One electron on the bare nuclei of C₃H₅N (SMILES CC#CN)

The 9 nuclei of C₃H₅N are fixed by this idealized Z-matrix, in bohr and degrees:
C1
C2 C1 2.75
C3 C2 2.25 C1 180
N4 C3 2.75 C2 180
H5 C1 2.05 C2 111
H6 C1 2.05 C2 111 H5 −120
H7 C1 2.05 C2 111 H5 120
H8 N4 1.9 C3 114 H5 100
H9 N4 1.9 C3 114 H8 125
One nonrelativistic electron in ℝ³ has H = −½Δ − Σ Zᵢ/rᵢ in atomic units. We enclose the deepest levels of this ion, C₃H₅N²⁹⁺.

Bounds are rounded outwards (lower ones down, upper ones up). Percentages come from the printed numbers.

Near a nucleus Z, the other 8 attract by Φ + U₁ + U₂ + …, where the multipole Uₗ has the angular mean square (Mₗrˡ)²/(2l+1), so M₁ is the field. Its 1s level should be near e = −Z²/2 − Φ. Distances are shown rounded, but all sums use them unrounded.
C1: Φ = 6/2.75 + 6/5 + 7/7.75 + 3×1/2.05 + 2×1/8.70 ≈ 5.978, so e ≈ −23.978. The fields, 0.79 from C2, 0.24 from C3, 0.24 from H5, 0.24 from H6 and 4 more, combine to M₁ = 0.920; M₂ = 0.247 and M₃ = 0.218.
C2: Φ = 6/2.75 + 6/2.25 + 7/5 + 3×1/3.98 + 2×1/6.03 ≈ 7.335, so e ≈ −25.335. The fields, 1.2 from C3, 0.79 from C1, 0.28 from N4, 0.063 from H5 and 4 more, combine to M₁ = 0.558; M₂ = 0.910 and M₃ = 0.137.
C3: Φ = 6/5 + 6/2.25 + 7/2.75 + 3×1/6.05 + 2×1/3.93 ≈ 7.418, so e ≈ −25.418. The fields, 1.2 from C2, 0.93 from N4, 0.24 from C1, 0.065 from H8 and 4 more, combine to M₁ = 0.462; M₂ = 0.946 and M₃ = 0.119.
N4: Φ = 6/7.75 + 6/5 + 6/2.75 + 3×1/8.70 + 2×1/1.9 ≈ 5.554, so e ≈ −30.054. The fields, 0.79 from C3, 0.28 from H8, 0.28 from H9, 0.24 from C2 and 4 more, combine to M₁ = 0.975; M₂ = 0.317 and M₃ = 0.214.

Cutting space into disjoint balls and their exterior, with Neumann conditions, lowers every level. For a nucleus alone in a ball of radius d, the slopes of hydrogen's regular s and p solutions at Zd give floors, in units of Z²: N (d = 0.8) has its first two levels above −0.503×49 and −0.181×49; C (d = 0.9) has its first two levels above −0.504×36 and −0.183×36; H (d = 0.6) has no level under −2.557. In C3's ball the others attract by at most Σ Z/(distance − 0.9) ≈ 6/4.1 + 6/1.35 + 7/1.85 + 3×1/5.15 + 2×1/3.03, which rounds up to 11.0. The exterior's potential is harmonic, so it is lowest on some ball's surface. For each ball, here are that attraction, the floors under its first two levels, and the floor under the potential on its surface.
ball | others | first | second | surface
C1 | 8.6 | −26.8 | −15.2 | −15.3
C2 | 10.8 | −29.0 | −17.4 | −17.5
C3 | 11.0 | −29.2 | −17.6 | −17.7
N4 | 7.6 | −32.3 | −16.5 | −16.4
H8 (the worst H) | 9.8 | −12.4 | – | −11.5
So at most 4 levels lie under ρ = −17.7, set by C3's surface, and the ground energy is at least −32.3, against −450 for the united atom.

With that count, Temple's lower bound lies about σ²/(−17.7 − e) under the energy of a trial function with variance σ². A plain 1s has σ² ≈ M₁²/Z² + 9M₂²/2Z⁴ + 45M₃²/Z⁶. The factor 1 + Σ Uₗ(1/(lZ²) + r/((l+1)Z)), over l ≤ L, cancels those multipoles and gains about 9M₁²/4Z⁴ + 15M₂²/2Z⁶ + 525M₃²/8Z⁸.
C1: σ² ≈ 0.920²/36 + 0.247²/288 + 0.218²/1037 ≈ 0.024, and with every remainder bounded it is at most 0.025, costing 0.025/6.28 = 0.0040. Polarizing gains 0.0015 + 9.8×10⁻⁶ + 1.9×10⁻⁶, and leaves σ² ≤ 0.00041, 9.6×10⁻⁵, 3.5×10⁻⁵ for L = 1, 2, 3.
C2: σ² ≈ 0.558²/36 + 0.910²/288 + 0.137²/1037 ≈ 0.012, and with every remainder bounded it is at most 0.012, costing 0.012/7.64 = 0.0016. Polarizing gains 0.00054 + 0.00013 + 7.3×10⁻⁷, and leaves σ² ≤ 0.0032, 7.7×10⁻⁵, 4.2×10⁻⁵ for L = 1, 2, 3.
C3: σ² ≈ 0.462²/36 + 0.946²/288 + 0.119²/1037 ≈ 0.0091, and with every remainder bounded it is at most 0.0093, costing 0.0093/7.72 = 0.0012. Polarizing gains 0.00037 + 0.00014 + 5.5×10⁻⁷, and leaves σ² ≤ 0.0034, 6.7×10⁻⁵, 4.0×10⁻⁵ for L = 1, 2, 3.
N4: σ² ≈ 0.975²/49 + 0.317²/534 + 0.214²/2614 ≈ 0.020, and with every remainder bounded it is at most 0.020, costing 0.020/12.4 = 0.0016. Polarizing gains 0.00089 + 6.4×10⁻⁶ + 5.2×10⁻⁷, and leaves σ² ≤ 0.00026, 3.2×10⁻⁵, 9.8×10⁻⁶ for L = 1, 2, 3.

Lehmann's method treats the 4 functions together: if (H−λ)(H−ρ) is negative on the span of m of them, m levels lie between λ and ρ. Terms between sites are bounded by Cauchy–Schwarz. This and Ritz's upper bounds take 0.4 s of interval arithmetic. The table has each level's enclosure without polarization, its widths before rounding as L grows, and the best enclosure.
level | near | L=0 | widths at L=1, 2, 3 | best | width/Φ
1 | N4 | [−30.0552, −30.0535] | 2×10⁻⁵, 3×10⁻⁶, 8×10⁻⁷ | [−30.0544578, −30.0544570] | 1×10⁻⁵%
2 | C3 | [−25.4190, −25.4176] | 0.0006, 8×10⁻⁵, 8×10⁻⁵ | [−25.41822, −25.41814] | 0.001%
3 | C2 | [−25.3365, −25.3347] | 0.0005, 9×10⁻⁵, 8×10⁻⁵ | [−25.33556, −25.33547] | 0.001%
4 | C1 | [−23.9823, −23.9784] | 6×10⁻⁵, 2×10⁻⁵, 6×10⁻⁶ | [−23.979897, −23.979890] | 0.0001%

The C levels spread over at least 1.43, from C3 up to C1. To more digits C1's e is in [−23.9784031, −23.9784030], so level 4 lies between 0.00148 and 0.00150 below it. The balls' −32.3 was 7.5% too low.